Testing the correlations of five spins 3/2

Let Cᵢⱼ = 4⟨Sᵢ·Sⱼ⟩, with ħ = 1. Does any state have these values?
  (a) C₁₂ = −3.2, C₁₃ = 0.3, C₁₄ = 1.7, C₁₅ = −6.8, C₂₃ = −2.7, C₂₄ = −8.3, C₂₅ = −3.8, C₃₄ = −3.3, C₃₅ = −9.8, C₄₅ = −0.2
  (b) C₁₂ = −7, C₁₃ = −8.3, C₁₄ = 3.3, C₁₅ = −3.5, C₂₃ = −2.2, C₂₄ = −3.3, C₂₅ = −3, C₃₄ = −12.8, C₃₅ = −0.2, C₄₅ = −3.8
  (c) C₁₂ = −0.5, C₁₃ = −13.5, C₁₄ = −1.5, C₁₅ = −4, C₂₃ = 0, C₂₄ = 0.5, C₂₅ = −12, C₃₄ = −2, C₃₅ = 0, C₄₅ = −3.5

(a) Each lies in a pair's range, [−15, 9]. The total spin S of a group fixes Σ Sᵢ·Sⱼ over its pairs at [S(S+1) − Σ s(s+1)]/2, and two groups with largest spins a ≥ b have a scalar product of at least −b(a + 1). So sums of C have floors, which the tables test on each group of sites.

For three sites, the sum over all pairs is at least 4·(3/4 − 3·(15/4))/2, at S = 1/2. The sum from each site in turn to the rest, such as C₁₂ + C₁₃, is at least 4·(−3/2)·4.
sites | all pairs ≥ −21 | each site with the rest ≥ −24
1 2 3 | −5.6 | −2.9, −5.9, −2.4
1 2 4 | −9.8 | −1.5, −11.5, −6.6
1 2 5 | −13.8 | −10, −7, −10.6
1 3 4 | −1.3 | 2, −3, −1.6
1 3 5 | −16.3 | −6.5, −9.5, −16.6
1 4 5 | −5.3 | −5.1, 1.5, −7
2 3 4 | −14.3 | −11, −6, −11.6
2 3 5 | −16.3 | −6.5, −12.5, −13.6
2 4 5 | −12.3 | −12.1, −8.5, −4
3 4 5 | −13.3 | −13.1, −3.5, −10

For four sites, the sum over all pairs is at least 4·(0 − 4·(15/4))/2, at S = 0. The sum from each site in turn to the rest, such as C₁₂ + C₁₃ + C₁₄, is at least 4·(−3/2)·(11/2). The three ways of splitting them into two pairs give sums such as C₁₃ + C₁₄ + C₂₃ + C₂₄, of at least 4·(−3)·4.
sites | all pairs ≥ −30 | each site with the rest ≥ −33 | two against two ≥ −48
1 2 3 4 | −15.5 | −1.2, −14.2, −5.7, −9.9 | −9, −7.5, −14.5
1 2 3 5 | −26 | −9.7, −9.7, −12.2, −20.4 | −13, −22.5, −16.5
1 2 4 5 | −20.6 | −8.3, −15.3, −6.8, −10.8 | −17.2, −18.5, −5.5
1 3 4 5 | −18.1 | −4.8, −12.8, −1.8, −16.8 | −18.2, −10, −8
2 3 4 5 | −28.1 | −14.8, −15.8, −11.8, −13.8 | −25.2, −10, −21

For five sites, the sum over all pairs is at least 4·(3/4 − 5·(15/4))/2, at S = 1/2. The sum from each site in turn to the rest, such as C₁₂ + C₁₃ + C₁₄ + C₁₅, is at least 4·(−3/2)·7.
sites | all pairs ≥ −36 | each site with the rest ≥ −42
1 2 3 4 5 | −36.1 | −8, −18, −15.5, −10.1, −20.6

So no state has them: C₁₂ + C₁₃ + C₁₄ + C₁₅ + C₂₃ + C₂₄ + C₂₅ + C₃₄ + C₃₅ + C₄₅ = −3.2 + 0.3 + 1.7 − 6.8 − 2.7 − 8.3 − 3.8 − 3.3 − 9.8 − 0.2 = −36.1 is 0.28% beyond its floor.

(b) Each lies in a pair's range, [−15, 9].

sites | all pairs ≥ −21 | each site with the rest ≥ −24
1 2 3 | −17.5 | −15.3, −9.2, −10.5
1 2 4 | −7 | −3.7, −10.3, 0
1 2 5 | −13.5 | −10.5, −10, −6.5
1 3 4 | −17.8 | −5, −21.1, −9.5
1 3 5 | −12 | −11.8, −8.5, −3.7
1 4 5 | −4 | −0.2, −0.5, −7.3
2 3 4 | −18.3 | −5.5, −15, −16.1
2 3 5 | −5.4 | −5.2, −2.4, −3.2
2 4 5 | −10.1 | −6.3, −7.1, −6.8
3 4 5 | −16.8 | −13, −16.6, −4

sites | all pairs ≥ −30 | each site with the rest ≥ −33 | two against two ≥ −48
1 2 3 4 | −30.3 | −12, −12.5, −23.3, −12.8 | −10.5, −18.7, −31.4
1 2 3 5 | −24.2 | −18.8, −12.2, −10.7, −6.7 | −17, −12.9, −18.5
1 2 4 5 | −17.3 | −7.2, −13.3, −3.8, −10.3 | −6.5, −17.6, −10.5
1 3 4 5 | −25.3 | −8.5, −21.3, −13.3, −7.5 | −13.2, −28.4, −9
2 3 4 5 | −25.3 | −8.5, −15.2, −19.9, −7 | −19.3, −21.8, −9.5

So no state has them: C₁₂ + C₁₃ + C₁₄ + C₂₃ + C₂₄ + C₃₄ = −7 − 8.3 + 3.3 − 2.2 − 3.3 − 12.8 = −30.3 is 1.0% beyond its floor.

(c) Each lies in a pair's range, [−15, 9].

sites | all pairs ≥ −21 | each site with the rest ≥ −24
1 2 3 | −14 | −14, −0.5, −13.5
1 2 4 | −1.5 | −2, 0, −1
1 2 5 | −16.5 | −4.5, −12.5, −16
1 3 4 | −17 | −15, −15.5, −3.5
1 3 5 | −17.5 | −17.5, −13.5, −4
1 4 5 | −9 | −5.5, −5, −7.5
2 3 4 | −1.5 | 0.5, −2, −1.5
2 3 5 | −12 | −12, 0, −12
2 4 5 | −15 | −11.5, −3, −15.5
3 4 5 | −5.5 | −2, −5.5, −3.5

sites | all pairs ≥ −30 | each site with the rest ≥ −33 | two against two ≥ −48
1 2 3 4 | −17 | −15.5, 0, −15.5, −3 | −14.5, −4, −15.5
1 2 3 5 | −30 | −18, −12.5, −13.5, −16 | −29.5, −4.5, −26
1 2 4 5 | −21 | −6, −12, −4.5, −19.5 | −17, −7.5, −17.5
1 3 4 5 | −24.5 | −19, −15.5, −7, −7.5 | −7.5, −23, −18.5
2 3 4 5 | −17 | −11.5, −2, −5, −15.5 | −13.5, −17.5, −3

For five sites, the sum over all pairs is at least 4·(3/4 − 5·(15/4))/2, at S = 1/2. The sum from each site in turn to the rest, such as C₁₂ + C₁₃ + C₁₄ + C₁₅, is at least 4·(−3/2)·7.
sites | all pairs ≥ −36 | each site with the rest ≥ −42
1 2 3 4 5 | −36.5 | −19.5, −12, −15.5, −6.5, −19.5

So no state has them: C₁₂ + C₁₃ + C₁₄ + C₁₅ + C₂₃ + C₂₄ + C₂₅ + C₃₄ + C₃₅ + C₄₅ = −0.5 − 13.5 − 1.5 − 4 + 0.5 − 12 − 2 − 3.5 = −36.5 is 1.4% beyond its floor.